Anticommutators of three-fermion operators for the Hubbard model on an infinite decorated chain of four sites per cell

The number of electrons is free. h is the hopping below for each spin, plus U(n↑ − ½)(n↓ − ½) on each site of one cell. H is the sum of h over all shifts of the site numbers by multiples of 4. Enclose the ground-state energy per cell, e₀, for
  (a) the hopping (−4c₁†c₂ − c₁†c₄ − c₂†c₃ − 4c₂†c₄ − 4c₃†c₇ − c₃†c₈ − c₄†c₅ − c₄†c₆ + h.c.), with U = 8
  (b) the hopping (−c₁†c₂ − c₁†c₄ − c₂†c₃ − c₂†c₄ − 3c₃†c₇ − 4c₃†c₈ − c₄†c₅ − c₄†c₆ + h.c.), with U = 24
  (c) the hopping (−4c₁†c₂ − c₁†c₄ − 4c₂†c₃ − 2c₂†c₄ − 2c₃†c₇ − 4c₃†c₈ − c₄†c₅ − 2c₄†c₆ + h.c.), with U = 8
  (d) the hopping (−c₁†c₂ − 3c₁†c₄ − 3c₂†c₃ − c₂†c₄ − 3c₃†c₇ − c₃†c₈ − 4c₄†c₅ − 3c₄†c₆ + h.c.), with U = 8

Bounds are rounded outwards (lower ones down, upper ones up). Percentages come from the rounded numbers as printed.

(a) For the annihilator χ of one site and spin, let ζ = 2n − 1 for the opposite spin there. Let η be (U/8)ζχ plus each neighbour's annihilator times a share of that bond's hopping. Then η†η + ηη† is the number r², the sum of the squared coefficients. With A = rχ + η and B = rχ − η, A†A + BB† = 2r(r + K), where K is the site's shares of the bonds plus half its interaction. So K ≥ −r. Take, for one translate of each site,
  at c₅, η = ζc₅ − (1/2)c₄ − c₆ − (1/2)c₈, r² = 1 + 1/4 + 1 + 1/4 = 5/2
  at c₆, η = ζc₆ − (1/2)c₄ − 3c₅ − (1/2)c₇ − 3c₈, r² = 1 + 1/4 + 9 + 1/4 + 9 = 39/2
  at c₇, η = ζc₇ − 2c₃ − (1/2)c₆ − 2c₁₁ − (1/2)c₁₂, r² = 1 + 4 + 1/4 + 4 + 1/4 = 19/2
  at c₈, η = ζc₈ − (1/2)c₃ − (1/2)c₅ − c₆ − (1/2)c₉ − (1/2)c₁₀, r² = 1 + 1/4 + 1/4 + 1 + 1/4 + 1/4 = 3
Each bond's two shares add up to its hopping, so H is the sum of the K over sites and spins, and e₀ ≥ −2(√10/2 + √78/2 + √38/2 + √3) = −2√3 − √10 − √38 − √78 ≥ −21.6226.

For an upper bound, use a product of dimers, between which hopping has mean 0. A dimer with hopping t and repulsions U and U′ has the ground-state energy −√(4t² + (U + U′)²/16), and a lone electron has −U/4. Take the dimers 2–4, 5–6, 7–11 and 8–9, repeated every eight sites. Averaging over two cells, e₀ ≤ (−√(64 + 16) − √(64 + 16) − √(64 + 16) − √(4 + 16))/2 = −7√5 ≤ −15.6524.

Hence −21.6226 ≤ e₀ ≤ −15.6524, a gap of 78% of the trial energy's depth below the level of separate atoms (at −8).

(b) Take, for one translate of each site,
  at c₅, η = 3ζc₅ − (1/2)c₄ − (1/2)c₆ − (1/2)c₈, r² = 9 + 1/4 + 1/4 + 1/4 = 39/4
  at c₆, η = 3ζc₆ − (1/2)c₄ − (1/2)c₅ − (1/2)c₇ − (1/2)c₈, r² = 9 + 1/4 + 1/4 + 1/4 + 1/4 = 10
  at c₇, η = 3ζc₇ − (3/2)c₃ − (1/2)c₆ − (3/2)c₁₁ − 2c₁₂, r² = 9 + 9/4 + 1/4 + 9/4 + 4 = 71/4
  at c₈, η = 3ζc₈ − 2c₃ − (1/2)c₅ − (1/2)c₆ − (1/2)c₉ − (1/2)c₁₀, r² = 9 + 4 + 1/4 + 1/4 + 1/4 + 1/4 = 14
So e₀ ≥ −2(√39/2 + √10 + √71/2 + √14) = −2√10 − 2√14 − √39 − √71 ≥ −28.4791.

Take the dimers 1–2 and 3–8 in every cell. Then e₀ ≤ −√(4 + 144) − √(64 + 144) = −4√13 − 2√37 ≤ −26.5877.

Hence −28.4791 ≤ e₀ ≤ −26.5877, a gap of 73% of the trial energy's depth below the level of separate atoms (at −24).

(c) Take, for one translate of each site,
  at c₅, η = ζc₅ − (1/2)c₄ − c₆ − (1/2)c₈, r² = 1 + 1/4 + 1 + 1/4 = 5/2
  at c₆, η = ζc₆ − (3/2)c₄ − 3c₅ − 2c₇ − (3/2)c₈, r² = 1 + 9/4 + 9 + 4 + 9/4 = 37/2
  at c₇, η = ζc₇ − c₃ − 2c₆ − c₁₁ − (5/2)c₁₂, r² = 1 + 1 + 4 + 1 + 25/4 = 53/4
  at c₈, η = ζc₈ − (3/2)c₃ − (1/2)c₅ − (1/2)c₆ − (1/2)c₉ − (1/2)c₁₀, r² = 1 + 9/4 + 1/4 + 1/4 + 1/4 + 1/4 = 17/4
So e₀ ≥ −2(√10/2 + √74/2 + √53/2 + √17/2) = −√10 − √17 − √53 − √74 ≥ −23.1679.

Take the dimers 1–2 and 3–8 in every cell. Then e₀ ≤ −√(64 + 16) − √(64 + 16) = −8√5 ≤ −17.8885.

Hence −23.1679 ≤ e₀ ≤ −17.8885, a gap of 53% of the trial energy's depth below the level of separate atoms (at −8).

(d) Take, for one translate of each site,
  at c₅, η = ζc₅ − c₄ − (1/2)c₆ − c₈, r² = 1 + 1 + 1/4 + 1 = 13/4
  at c₆, η = ζc₆ − c₄ − (1/2)c₅ − c₇ − (1/2)c₈, r² = 1 + 1 + 1/4 + 1 + 1/4 = 7/2
  at c₇, η = ζc₇ − (3/2)c₃ − 2c₆ − (3/2)c₁₁ − (1/2)c₁₂, r² = 1 + 9/4 + 4 + 9/4 + 1/4 = 39/4
  at c₈, η = ζc₈ − (1/2)c₃ − 2c₅ − (1/2)c₆ − 3c₉ − 2c₁₀, r² = 1 + 1/4 + 4 + 1/4 + 9 + 4 = 37/2
So e₀ ≥ −2(√13/2 + √14/2 + √39/2 + √74/2) = −√13 − √14 − √39 − √74 ≥ −22.1946.

Take the dimers 2–3 and 4–5 in every cell. Then e₀ ≤ −√(36 + 16) − √(64 + 16) = −4√5 − 2√13 ≤ −16.1553.

Hence −22.1946 ≤ e₀ ≤ −16.1553, a gap of 74% of the trial energy's depth below the level of separate atoms (at −8).